How much charge puts OB¹²⁺'s 1sσ level at −50?

An electron in ℝ³ has H = −½Δ − λ(8/r_A + 5/r_B) in atomic units, with A and B fixed 0.1 apart. 1sσ is the lowest level with axial angular momentum 0. We enclose the coupling λ at which its energy is −50.

Bounds are rounded outwards (lower ones down, upper ones up), and the denominator ⟨P·WP⟩ is rounded down. Gaps come from the printed bounds.

Put ξ = (r_A+r_B)/0.1, η = (r_B−r_A)/0.1 and ψ = e^(−0.5ξ)P(ξ,η). Times 2r_Ar_B, the equation becomes LP = λWP, with W = 1.3ξ + 0.3η ≥ 1 and
LP = −(ξ²−1)(P_ξξ − P_ξ) − 2ξ(P_ξ − 0.5P) − (1−η²)(P_ηη − 0.25P) + 2ηP_η.
L is symmetric for the weight e^(−ξ), under which ξ and η are independent, with ⟨ξ⟩ = 2, ⟨ξ²⟩ = 5, ⟨ξ³⟩ = 16, ⟨ξ⁴⟩ = 65, ⟨η²⟩ = 1/3, ⟨η⁴⟩ = 1/5, ⟨η⁶⟩ = 1/7 and ⟨η⁸⟩ = 1/9.

λ is the lowest eigenvalue of this problem, and Temple's bound needs a floor ρ under the second. The values of 1/λ are the eigenvalues of the attraction relative to −½Δ + 50. For one charge Z they are (1/10)Z times 1 (once), 1/2, 1/3, …, from hydrogen's levels at m = 0. By Weyl's inequality, the sum's second is at most A's second plus B's first. So 1/λ₂ ≤ (4/5)(1/2) + (1/2)(1), and ρ = 10/9 will do. Adding the two top ones already gives λ ≥ 10/13.

L acts as
L(1) = 0.25 + ξ − 0.25η²,
L(η) = 2.25η + ξη − 0.25η³,
L(η²) = −2 + 6.25η² + ξη² − 0.25η⁴,
L(ξ) = −1 − 1.75ξ + 2ξ² − 0.25ξη²,
so P = 52 + ξ + 7η + 3η² has LP = 6 + 50.25ξ + 15.75η + 2ξ² + 7ξη + 5.75η² + 2.75ξη² − 1.75η³ − 0.75η⁴ and WP = 67.6ξ + 15.6η + 1.3ξ² + 9.4ξη + 2.1η² + 3.9ξη² + 0.9η³.
Then ⟨P·LP⟩/⟨P·WP⟩ ≈ 6738.462/8135.866, the mean, is between 0.82824 and 0.82825, so λ ≤ 0.82825. The residual f = LP − 0.83WP is
6 − 5.858ξ + 2.802η + 0.921ξ² − 0.802ξη + 4.007η² − 0.487ξη² − 2.497η³ − 0.75η⁴.
Averaged over η, f² is about 53.352 − 87.509ξ + 49.716ξ² − 11.089ξ³ + 0.84824ξ⁴, and its exact coefficients give ⟨f²⟩ ≤ 4.62. The variance is at most ⟨f²/W⟩/⟨P·WP⟩, and W ≥ 1 puts that under 4.62/(1×8135.866) ≤ 0.000568. Temple's bound, mean − variance/(ρ − mean), is λ ≥ 0.82824 − 0.000568/(10/9 − 0.82825) ≥ 0.8262.

Goerisch's device recovers what W ≥ 1 wastes: for any polynomial w, ⟨f²/W⟩ ≤ 2⟨fw⟩ − ⟨Ww²⟩ + ⟨(f−Ww)²⟩/1. From 4.62 at w = 0, the best w of degrees (0,1) in ξ and η gives 4.35 (λ ≥ 0.82634), (1,2) gives 3.13 (λ ≥ 0.82687), (1,4) gives 3.05 (λ ≥ 0.82691), (2,6) gives 1.99 (λ ≥ 0.82737) and (4,8) gives 1.54 (λ ≥ 0.82757).

At w = 0, dropping any term but the 52 from 52 + ξ + 7η + 3η² leaves [0.801, 0.833] without 7η, [0.817, 0.829] without 3η² and [0.8199, 0.8289] without ξ.

Lehmann's method maximizes Temple's bound over all P of given degrees in ξ and η, still with ρ = 10/9. The small w has the same degrees as P, and the large w, which the gap refers to, one more in ξ and two more in η. Each row raises whichever degree turns out to help more.
degrees | λ ≥ (small w) | λ ≥ (large w) | λ ≤ | gap/λ | time
(0,0) | 0.791 | 0.811 | 0.834 | 2.8% | 1 ms
(0,1) | 0.8140 | 0.8212 | 0.8293 | 0.98% | 2 ms
(0,2) | 0.8229 | 0.8254 | 0.8289 | 0.42% | 3 ms
(1,2) | 0.82712 | 0.82756 | 0.82823 | 0.081% | 7 ms
(2,2) | 0.82785 | 0.82798 | 0.82818 | 0.024% | 10 ms
(3,2) | 0.828031 | 0.828090 | 0.828168 | 0.0094% | 20 ms
(4,2) | 0.828082 | 0.828122 | 0.828166 | 0.0053% | 40 ms
(4,3) | 0.828136 | 0.828146 | 0.828165 | 0.0023% | 60 ms
(5,3) | 0.8281530 | 0.8281569 | 0.8281640 | 0.00086% | 0.1 s

By scaling, charges 8 and 5 at the distance 0.1λ have the energy (−50)/λ². By the virial theorem, distance times energy falls as they part, so OB¹²⁺ at 0.1 has 1sσ below (−50)/0.828164 ≤ −60.37.